Spin-3/2 Ising model on the garnet lattice, with J₁, J₂ and D

The infinite garnet lattice has sites (0,2,−3), (−1,0,−2), (3,0,−2), (0,−2,−1), (2,−3,0), (−2,−1,0), (2,1,0), (−2,3,0), (0,2,1), (−3,0,2), (1,0,2), (0,−2,3), repeated with periods (4,4,4), (4,−4,4) and (−4,4,4), with metric R² = x² + y² + z². Each site has a doubled spin S = ±1 or ±3, and H = Σ J SᵢSⱼ + Σ D Sᵢ², counting each pair once, with couplings labelled by symmetry class.

class | R² | example | pairs per site
1 | 6 | (2,1,0) to (0,2,1) | 2
2 | 14 | (−2,−1,0) to (0,2,1) | 4

Bound the ground-state energy per site, E₀, for (J₁, J₂, D) = (10, −4, −1), (5, −2, 9) and (3, 2, 7).

With spatial averages Q = ⟨S²⟩ and C = ⟨SᵢSⱼ⟩, the energy per site is E = 2J₁C₁ + 4J₂C₂ + DQ. An inequality that holds in every state of a small cluster can be averaged over all the cluster's symmetry images. That makes it a linear constraint on these moments in any configuration, periodic or not. Below, a, b, c, … are the values on a cluster's sites, in order, and brackets give the classes of their pairs. Each step adds a constraint that the last optimum violates, and minimizes E again. The steps were picked from a wider search, with the final certificate known.

For (10, −4, −1), E = −Q + 20C₁ − 16C₂. Term by term, E ≥ −333 at the moments (Q, C₁, C₂) = (9, −9, 9).
On the triangle a (−2,−1,0), b (0,2,1), c (1,0,2) [bc in class 1; ab, ac in 2], ⟨(b+c−a)²⟩ = 3Q + 2C₁ − 4C₂ ≥ 1, as the sum is odd, so L₁ = −1 + 3Q + 2C₁ − 4C₂ ≥ 0. It was −28 at the last optimum; now linear programming gives E ≥ −221 at (9, −9, 2).
On the equilateral triangle a (2,1,0), b (0,2,1), c (1,0,2) [all pairs in class 1], (a+b+c)² ≥ 1 gives L₂ = −1 + 3Q + 6C₁ ≥ 0. It was −28; now E ≥ −165 at (9, −13/3, 13/3).
On the sites of L₁, −ab − ac + bc ≥ −9 in all 4³ states, so L₃ = 9 + C₁ − 2C₂ ≥ 0. It was −4; now E ≥ −133 at (9, −13/3, 7/3).
On the sites of L₂, ab + ac + bc ≥ −9 in all 4³ states, so L₄ = 3 + C₁ ≥ 0. It was −4/3; now E ≥ −117 at (9, −3, 3).
The certificate is E + 117 = 8L₃ + 12L₄ + (9 − Q), in which no term is negative. From above, a search of periodic cells suggests S = −3 at (3,0,−2), (0,−2,−1), (−2,−1,0), (1,0,2), (0,2,5); otherwise S = +3, with periods (4,4,4), (4,−4,4), (−4,4,4) (12-site cell). Per cell SᵢSⱼ sums to −72 over 24 and 144 over 48 pairs, which matches the optimum, so E₀ = −117.
Relative to the ordering energy (a uniformly random configuration’s energy minus this one’s), −5 + 117 = 112, the gap went 193%, 93%, 43%, 14%, 0, and dropping one constraint reopens it to 29% (L₃) or 14% (L₄). For general couplings the multipliers are −2J₂ on L₃, 2J₁ + 2J₂ on L₄ and −D on (9 − Q). Varying D alone, the proof holds for D ≤ 0. Above 0 the structure is beaten by S = −1 at (3,0,−2), (5,0,2); S = +1 at (−1,0,−2), (1,0,2); S = −3 at (0,−2,−1), (2,1,0), (−2,3,0), (0,2,5); otherwise S = +3, with periods (4,4,4), (4,−4,4), (−4,4,4) (12-site cell), with moments (19/3, −3, 3).

For (5, −2, 9), E = 9Q + 10C₁ − 8C₂. With L₁ to L₄, E ≥ 3 at (1, −1/3, 1/3).
The certificate is E − 3 = 2L₁ + L₂. Take S = −1 at (3,0,−2), (5,0,2); S = +1 at (−1,0,−2), (1,0,2); S = −3 at (0,−2,−1), (2,1,0), (−2,3,0), (0,2,5); otherwise S = +3, with periods (4,4,4), (4,−4,4), (−4,4,4) (12-site cell). Per cell SᵢSⱼ sums to −72 over 24 and 144 over 48 pairs, and the moments are (19/3, −3, 3), so E₀ = 3.
Relative to the ordering energy, 45 − 3 = 42, dropping one constraint reopens the gap to 76% (L₁) or 38% (L₂). In this structure (1,0,2), (1,4,6), (3,0,6) and (3,4,2) and their periodic copies can each change at no cost, and no two share a term, so the residual entropy is at least (1/3) ln 2 per site.

For (3, 2, 7), E = 7Q + 6C₁ + 8C₂. With L₁ to L₄, E ≥ −67 at (1, −1/3, −9).
On (−2,−1,0), (0,2,1) [in class 2], ⟨(a+b)²⟩ = 2Q + 2C₂, so L₅ = Q + C₂ ≥ 0. It was −8; now E ≥ −27 at (9, −3, −9).
On the sites of L₁, (a+b+c)² ≥ 1 gives L₆ = −1 + 3Q + 2C₁ + 4C₂ ≥ 0. It was −16; now E ≥ 7/3 at (1, −1/3, −1/3).
The certificate is E − 7/3 = (1/3)L₂ + 2L₆. Take S = −1 at (−2,3,0); S = +1 at (−2,−1,0), (2,1,0), (2,5,0); S = −3 at (0,−2,−1), (0,2,1), (0,−2,3), (0,2,5); otherwise S = +3, with periods (4,4,4), (4,−4,4), (−4,4,4) (12-site cell). Per cell SᵢSⱼ sums to −72 over 24 and −144 over 48 pairs, and the moments are (19/3, −3, −3), so E₀ = 7/3.
Relative to the ordering energy, 35 − 7/3 = 98/3, the gap went 212%, 90%, 0, and dropping one constraint reopens it to 12% (L₂) or 90% (L₆). In this structure (2,1,0), (2,3,4), (2,5,0) and (2,7,4) and their periodic copies can each change at no cost, and no two share a term, so the residual entropy is at least (1/3) ln 2 per site.

The searches whose results were kept took 0.1 s, with candidate clusters and inequalities already listed.